Four estimates tested against bounds for the transverse-field Ising model on an open chain of five sites

The bonds ⟨ij⟩ are 1–2, 2–3, 3–4, 4–5. With Pauli matrices, H = Σ J ZᵢZⱼ − Σ h Xᵢ. On which side of the lowest eigenvalue E₀ do the usual estimates from three moments of a state φ fall?
  (a) J = −2 on 1–2, 4–5 and 1 elsewhere; h = 2; φ is spread over all configurations
  (b) J = −3; h = 2 on sites 1, 5 and 1 elsewhere; φ is spread over all configurations

Bounds are rounded outwards (lower ones down, upper ones up), while estimates and Ritz values are rounded to the nearest. Percentages come from the rounded numbers as printed.

(a) No off-diagonal element is positive, so by Perron–Frobenius some ground state is nonnegative and has every symmetry. Up to the site permutation (1 5)(2 4), and flipping all spins, the amplitudes (with their weights) are ψ₁ on ↑↑↑↑↑ (2), ψ₂ on ↓↑↑↑↑ (4), ψ₃ on ↑↓↑↑↑ (4), ψ₄ on ↑↑↓↑↑ (2), ψ₅ on ↓↓↑↑↑ (4), ψ₆ on ↓↑↓↑↑ (4), ψ₇ on ↓↑↑↓↑ (4), ψ₈ on ↓↑↑↑↓ (2), ψ₉ on ↑↓↓↑↑ (4), ψ₁₀ on ↑↓↑↓↑ (2). The weight w counts the configurations that share an amplitude. H is symmetric for the squared norm Σ wψ², and ⟨H⟩ = Σ wψ(Hψ)/Σ wψ². On the amplitudes, H acts as
  (Hψ)₁ = −2ψ₁ − 4ψ₂ − 4ψ₃ − 2ψ₄
  (Hψ)₂ = −2ψ₁ + 2ψ₂ − 2ψ₅ − 2ψ₆ − 2ψ₇ − 2ψ₈
  (Hψ)₃ = −2ψ₁ − 2ψ₅ − 2ψ₇ − 2ψ₉ − 2ψ₁₀
  (Hψ)₄ = −2ψ₁ − 6ψ₄ − 4ψ₆ − 4ψ₉
  (Hψ)₅ = −2ψ₂ − 2ψ₃ − 6ψ₅ − 2ψ₆ − 2ψ₉
  (Hψ)₆ = −2ψ₂ − 2ψ₄ − 2ψ₅ − 2ψ₆ − 2ψ₇ − 2ψ₁₀
  (Hψ)₇ = −2ψ₂ − 2ψ₃ − 2ψ₆ + 2ψ₇ − 2ψ₉
  (Hψ)₈ = −4ψ₂ + 6ψ₈ − 4ψ₉ − 2ψ₁₀
  (Hψ)₉ = −2ψ₃ − 2ψ₄ − 2ψ₅ − 2ψ₇ − 2ψ₈
  (Hψ)₁₀ = −4ψ₃ − 4ψ₆ − 2ψ₈ + 2ψ₁₀

φ = (1, 1, 1, 1, 1, 1, 1, 1, 1, 1) has Hφ = (−12, −8, −10, −16, −14, −12, −6, −4, −10, −8) and H²φ = (128, 80, 100, 208, 164, 128, 68, 64, 100, 80). Its means of H, H² and H³ are −320/32, 3520/32, −39040/32, so its energy is η = −10, with variance σ² = 10 and third central moment κ = 80. In the span of φ and Hφ, the Ritz values are η + y ± √(y² + σ²) with y = κ/(2σ²), here −6 ± √(16 + 10) ≈ −11.099, −0.901, and φ's squared overlap with the lower state is p = [1 + y/√(y² + σ²)]/2 ≈ 0.892.

For any positive ψ, the lowest level is a weighted average of the entry-by-entry ratios Hψ/ψ, as the overlap of ψ with that nonnegative ground state shows. So the least ratio is a lower bound (Barta), while ⟨H⟩ is an upper bound. ψ = (28, 18, 21, 51, 35, 29, 14, 12, 24, 17) gives Hψ = (−314, −200, −236, −574, −394, −328, −156, −130, −266, −190), with ratios of about −11.21, −11.11, −11.24, −11.25, −11.26, −11.31, −11.14, −10.83, −11.08, −11.18. The least gives E₀ ≥ −328/29 ≥ −11.3104, and ⟨H⟩ = (−17584 − 14400 − 19824 − 58548 − 55160 − 38048 − 8736 − 3120 − 25536 − 6460)/(1568 + 1296 + 1764 + 5202 + 4900 + 3364 + 784 + 288 + 2304 + 578) = −2379/212 ≤ −11.2216.

Hence −11.3104 ≤ E₀ ≤ −11.2216, a gap of 1.7% of the trial energy's depth below the best unsymmetrized configuration (at −6). Numerically (uncertified) E₀ ≈ −11.2224, so the lower bound has over 99% of the slack.

Set against that enclosure, the estimates from φ (with the Ritz values and p unrounded) are
  Weinstein, η − σ: −13.162, below E₀
  Temple, η − σ²/(β − η) with the upper Ritz value for β: −11.099, above E₀
  Davidson, which multiplies the lower Ritz value's gain on η by 2 − p: −11.217, above E₀
  connected moments, η − σ⁴/κ: −11.250, undecided
Temple's formula has returned the lower Ritz value, an upper bound: it needs a β that is at most the second level.

(b) Now
  (Hψ)₁ = −12ψ₁ − 4ψ₂ − 2ψ₃ − ψ₄
  (Hψ)₂ = −2ψ₁ − 6ψ₂ − ψ₅ − ψ₆ − ψ₇ − 2ψ₈
  (Hψ)₃ = −ψ₁ − 2ψ₅ − 2ψ₇ − ψ₉ − ψ₁₀
  (Hψ)₄ = −ψ₁ − 4ψ₆ − 2ψ₉
  (Hψ)₅ = −ψ₂ − 2ψ₃ − 7ψ₅ − ψ₆ − 2ψ₉
  (Hψ)₆ = −ψ₂ − 2ψ₄ − ψ₅ + 6ψ₆ − ψ₇ − 2ψ₁₀
  (Hψ)₇ = −ψ₂ − 2ψ₃ − ψ₆ + 5ψ₇ − 2ψ₉
  (Hψ)₈ = −4ψ₂ − 2ψ₉ − ψ₁₀
  (Hψ)₉ = −ψ₃ − ψ₄ − 2ψ₅ − 2ψ₇ − ψ₈
  (Hψ)₁₀ = −2ψ₃ − 4ψ₆ − ψ₈ + 12ψ₁₀

φ = (1, 1, 1, 1, 1, 1, 1, 1, 1, 1) has Hφ = (−19, −13, −7, −7, −13, −1, −1, −7, −7, 5) and H²φ = (301, 145, 49, 37, 133, 25, 37, 61, 49, 85). Its means of H, H² and H³ are −224/32, 2720/32, −29408/32, so η = −7, with σ² = 36 and κ = 180. The Ritz values are −9/2 ± √(25/4 + 36) ≈ −11.000, 2.000, and p ≈ 0.692.

ψ = (47, 15, 5, 5, 5, 2, 2, 5, 3, 1) gives Hψ = (−639, −203, −65, −61, −68, −22, −23, −67, −29, −11), with ratios of about −13.60, −13.53, −13, −12.2, −13.6, −11, −11.5, −13.4, −9.67, −11. The least gives E₀ ≥ −68/5 = −13.6, and ⟨H⟩ = (−60066 − 12180 − 1300 − 610 − 1360 − 176 − 184 − 670 − 348 − 22)/(4418 + 900 + 100 + 50 + 100 + 16 + 16 + 50 + 36 + 2) ≤ −13.5225.

Hence −13.6 ≤ E₀ ≤ −13.5225, a gap of 5.1% of the trial energy's depth below the best unsymmetrized configuration (at −12). Numerically E₀ ≈ −13.5371, so the lower bound has 81% of the slack.

Set against that enclosure, the estimates from φ (with the Ritz values and p unrounded) are
  Weinstein: −13.000, above E₀
  Temple: −11.000, above E₀
  Davidson: −12.231, above E₀
  connected moments: −14.200, below E₀
Weinstein's interval η ± σ always holds some level, but here not the lowest.